Bose–Bose mixture on the body-centred cubic lattice at filling 1/4 + 1/4

Each site of the infinite body-centred cubic lattice holds any number of bosons a and b, with n = n_a + n_b. A site has 8 neighbours.
H = −Σ_⟨ij⟩ K_ij + Σ u_i, with K_ij = a_i†a_j + b_i†b_j + h.c. and u = 8n_a(n_a − 1) + 8n_b(n_b − 1) − 8n_a n_b.
Bound e, the lowest energy per site at mean density ⟨n_a⟩ = 1/4 and ⟨n_b⟩ = 1/4.

Bounds and percentage ranges are rounded outwards (lower ends down, upper ends up). Gaps and other percentages come from the printed numbers.

Anderson's bound writes H as a sum of overlapping cluster Hamiltonians h, each at least its lowest level. A chemical potential handles the density: replacing u by v = u + 10.25n shifts e by 5.125. Each h conserves N = Σ n, so small N can be diagonalized (levels at or near the minimum are rounded down, to certified floors). For the tail of large N, h is bounded by a sum of one-site floors, since ±K_ij ≤ n_i + n_j, and minimizing over the composition gives u ≥ 2n² − 8n.
A bond has h = −K₁₂ + (1/8)(v₁ + v₂). On |a, b⟩, |ab, 0⟩ (symmetrized) it is [41/16, −2; −2, 25/16]. For N = 0…5 the lowest levels, with their (N_a, N_b), are 0, 0.281 (1, 0), 0.0009 (1, 1), 0.554 (2, 1), 0.601 (2, 2), 1.639 (3, 2). For whole n the floor is 0.25n² − 0.71875n ≥ 0.6n − 1.70625 on each end, so h ≥ 0.6N − 3.4125, which is at least 0.1875 from N = 6 on. So e ≥ −5.125 + 4 × 0 ≥ −5.125.

Trial states bound e from above. The best Gutzwiller product of one-site states that was found has probabilities P(0), P(1), … ≈ 0.616, 0.278, 0.095, 0.010, 0.001, <0.001, … with |⟨a⟩| = 0.47 and |⟨b⟩| = 0.47. From its unrounded amplitudes, on-site energy −0.55589 and hopping −3.59408 give e ≤ −4.149. Products of clusters of 2 sites, holding 1/8 of the bonds, give −4.154. Those of 3 sites, holding 1/6 of the bonds, give −4.155.

In the table, a cluster's bonds first have equal weights within a class, each with its share of its ends. Then each u, n_a, n_b and bond gets its own weight. The chemical potential is optimized for every entry. Sectors up to the listed N are certified one by one, on symmetric states, which hold the lowest level by Perron–Frobenius. Gaps from the reweighted bounds to −4.155 are relative to T = 3.59, the size of the hopping energy in the cluster product.
clusters | sites | N ≤ | states in the largest sector | e ≥ (equal) | e ≥ (reweighted) | gap | seconds
bonds | 2 | 18 | 50 | −5.124 | −5.124 | 27% | 0.3
pairs of adjacent bonds | 3 | 12 | 400 | −4.847 | −4.829 | 19% | 2
4-rings | 4, 4 | 15 | 2600 | −4.686 | −4.686 | 15% | 10

For the 4-rings, leaving the weights of n, of u or of the bonds unoptimized gives −4.686, −4.686 or −4.686. With all weights free, also making equivalent sites agree on every P(n) up to n = 4 adds nothing visible. Thus −4.686 ≤ e ≤ −4.155, and the Gutzwiller bound is too high by 0.16% to 15% of T.

With the hopping scaled by s, using reweighted pairs of adjacent bonds:
s | e ≥ | Gutzwiller e ≤
1/4 | −2.281 | −1.999
1/2 | −3.001 | −2.484
3/4 | −3.887 | −3.274
5/4 | −5.795 | −5.063
3/2 | −6.773 | −5.999
2 | −8.745 | −7.909
As e is concave in s, the true hopping energy at s = 1 is at least (−8.745 + 4.155)/1 = −4.59 and at most (−4.155 + 2.281)/0.75 < −2.498.